Delsarte–Yudin bounds for 11 particles on the sphere S³ with the attractive–repulsive power law r⁴ − 8r

N = 11 classical particles lie on the unit sphere in ℝ⁴, and r is the chord between two. The energy E sums r⁴ − 8r over all 55 pairs, and E₀ is its minimum. Particles may coincide.

Bounds are rounded outwards (lower ones down, upper ones up). Gaps and the slack on the trial come from the printed bounds, and shares of the slack are rounded so that they add up.

Write r⁴ − 8r as f(t), with t = x·y = 1 − r²/2. The zonal polynomials of S³ are P₁ = t, P₂ = (4t² − 1)/3, P₃ = 2t³ − t, P₄ = (16t⁴ − 12t² + 1)/5, P₅ = (16t⁵ − 16t³ + 3t)/3, … By the addition theorem, each structure factor S_k = 1 + (2/11) Σ_pairs P_k(t) is a sum of squares. For h = Σ c_k P_k,
E = 60.5 c₀ − 5.5 h(1) + Σ_pairs (f − h) + 5.5 Σ_(k≥1) c_k S_k,
so E₀ ≥ 60.5 c₀ − 5.5 h(1) if h ≤ f and c₁, c₂, … ≥ 0. Numerically f = −5.86 − 1.79 P₁ + 4.55 P₂ + 0.753 P₃ + 0.452 P₄ + 0.304 P₅ + 0.219 P₆ + … The negative P₁ term rules out h = f.

Linear programs find h, and interval arithmetic proves h ≤ f. The dual optimum (uncertified) gives a particle w partners at each contact point t, and its first negative S_k shows the least degree worth trying next.
degree | t (w) with w ≥ 0.01 | f(t) | lower bound | next S_k ≤ −0.002 (k ≤ 20) | seconds
1 | 0.206 (10) | −7.56 | −415.8 | S₂ = −1.8 | 0.02
2 | 0.418 (10) | −7.276 | −400.2 | S₃ = −1.7 | 0.04
3 | 0.156 (6.9), 0.709 (3.1) | −7.545, −5.764 | −384.07 | – | 0.04

The best of 300 descents has, numerically, 5 kinds of site (4 + 2 + 2 + 2 + 1), with t from −0.233 to 0.712. Its S_k start 4.2, 0.32, 0.25, 0.71, 0.41, 0.52. Its verified energy gives −384.07 ≤ E₀ ≤ −375.33. Random positions average −322.57, so the correlation energy (the amount that the upper bound saves) is 52.76. Relative to the correlation energy, the gap is 77% at degree 1, 47% at 2 and 17% at 3.

A short certificate is exactly
h = −6.565 + 2.35 P₂ + 1.84 P₃,
with h ≤ f proved on 12 subintervals. It has h(1) = −2.375 against f(1) = 0, so E₀ ≥ −384.12. Its slack on the trial is 8.79. From unrounded values, the S_k supply 75.8% of that, including S₂ (46.6%) and S₃ (29.2%). The table shares out the rest, assigning the trial's pairs to the nearest local minimum of f − h.
t | P₂, P₃ | f | h | pairs | share of slack
0.156 | −0.301, −0.148 | −7.545 | −7.545 | 28 | 20.7%
0.708 | 0.335, 0.002 | −5.773 | −5.774 | 27 | 3.5%

The same h gives E₀ ≥ −3.2825N² + 1.1875N for every N.
N | lower | upper
9 | −255.20 | −249.21
10 | −316.38 | −309.14
11 | −384.12 | −375.33
12 | −458.5 | −448.1
13 | −539.4 | −527.0